Three proposed lower bounds for three attracting masses, 1, 1 and 9

In the 3D continuum (ħ = 1), three particles with masses 1, 1 and 9 have
H = p₁²/2 + p₂²/2 + p₃²/18 − 2/r₁₂ − 3/r₁₃ − 5/r₂₃.
E is the bottom of the spectrum at zero total momentum, with no exchange symmetry imposed.
Test these claims.
(a) With reduced masses 1/2, 0.9 and 0.9, no pair can lie below its own ground state, so E ≥ −1 − 4.05 − 45/4.
(b) Replace each −g/r by its tangent in r², −3g/(2d) + gr²/(2d³), with g/d³ = 3mᵢmⱼ. All six modes then have frequency √33, so E ≥ 3√33 − 1.5·(12^(1/3) + 243^(1/3) + 675^(1/3)).
(c) The local energy of exp(−r₁₂/2 − 1.35r₁₃ − 9r₂₃/4) is at least its value for a large triangle, where the 1/r terms vanish and no cosine exceeds 1: E ≥ (−1 − 4.05 − 45/4 − 2.7 − 9/2 − 1.35)/4.

Final and intermediate bounds are rounded outwards (lower ones down, upper ones up) unless marked otherwise, with their coefficients rounded in the safe direction. The gap comes from the printed bounds.

1. A trial state. Any state's mean energy bounds E from above. Put r₁₂ = x + y, r₁₃ = x + z, r₂₃ = y + z, with volume r₁₂r₁₃r₂₃ dx dy dz. For the weight exp(−αx − βy − γz), let Π = αβγ. In units of 1/Π³, the overlap (the integral of 1) is 2(α + β + γ)(αβ + αγ + βγ) − 4Π, and the integral of 1/r₁₂ is 2α²β² + (α + β + γ)Π. By parts, ψ = e^(−F) has ⟨p²⟩ = ⟨∇²F⟩/2. Take ψ = exp(−r₁₂/2 − 2r₁₃ − 3r₂₃).
ψ² has (α, β, γ) = (5, 7, 10), Π = 350 and overlap 2·22·155 − 4·350 = 5420. 1/r₁₂ gives 2·35² + 7700 = 10150, 1/r₁₃ gives 2·50² + 7700 = 12700 and 1/r₂₃ gives 2·70² + 7700 = 17500.
Then p₁² gives (1/2)·10150 + 2·12700 = 30475, p₂² gives (1/2)·10150 + 3·17500 = 57575 and p₃² gives 2·12700 + 3·17500 = 77900. The kinetic energy is (1/2)·30475 + (1/2)·57575 + (1/18)·77900 = 435175/9 and the net attraction is 2·10150 + 3·12700 + 5·17500 = 145900.
Multiplying the exponents by λ gives ⟨H⟩ ≤ 8.9212λ² − 26.918λ. At λ ≈ 1.509, E ≤ −26.918²/(4·8.9212) ≤ −20.30.

2. A bound that holds. Each of these momenta is conjugate to its pair's separation, and is squared using p₁ + p₂ + p₃ = 0:
k₁₂ = 2p₁/3 − p₂/3, k₁₂² = 2p₁²/3 + p₂²/3 − 2p₃²/9
k₁₃ = 0.9p₁ − p₃/10, k₁₃² = 0.9p₁² − 0.09p₂² + p₃²/10
k₂₃ = 5p₂/6 − p₃/6, k₂₃² = −5p₁²/36 + 5p₂²/6 + p₃²/6
The kinetic energy is at least 0.317k₁₂² + 0.4k₁₃² + 0.516k₂₃², term by term:
p₁²: (2/3)·0.317 + 0.9·0.4 − (5/36)·0.516 ≤ 1/2
p₂²: (1/3)·0.317 − 0.09·0.4 + (5/6)·0.516 ≤ 1/2
p₃²: −(2/9)·0.317 + 0.1·0.4 + (1/6)·0.516 = 1/18
As ak² − g/r ≥ −g²/(4a), E ≥ −(4/0.317 + 9/0.4 + 25/0.516)/4 ≥ −20.90.

3. The claims.
(a) comes to −16.3, and is false: the trial state lies at least 4 below it. At zero total momentum the pairs' kinetic energies add up to the total only with the weights (mᵢ + mⱼ)/11, which are 2/11, 10/11 and 10/11.
(b) comes to −8.72 (rounded down), and is false: the trial state lies at least 11.58 below it. −1/r is concave in r², so its tangents lie above it, and the number is an upper bound.
(c) comes to −6.22 (rounded down), and is false: the trial state lies at least 14.08 below it. Those exponents are half the cusp values, so −1/r₁₂ − 3/(2r₁₃) − 5/(2r₂₃) is left over and the local energy has no lower bound.

Result: −20.90 ≤ E ≤ −20.30. The gap is 3.0% of the trial state's total binding, 20.30.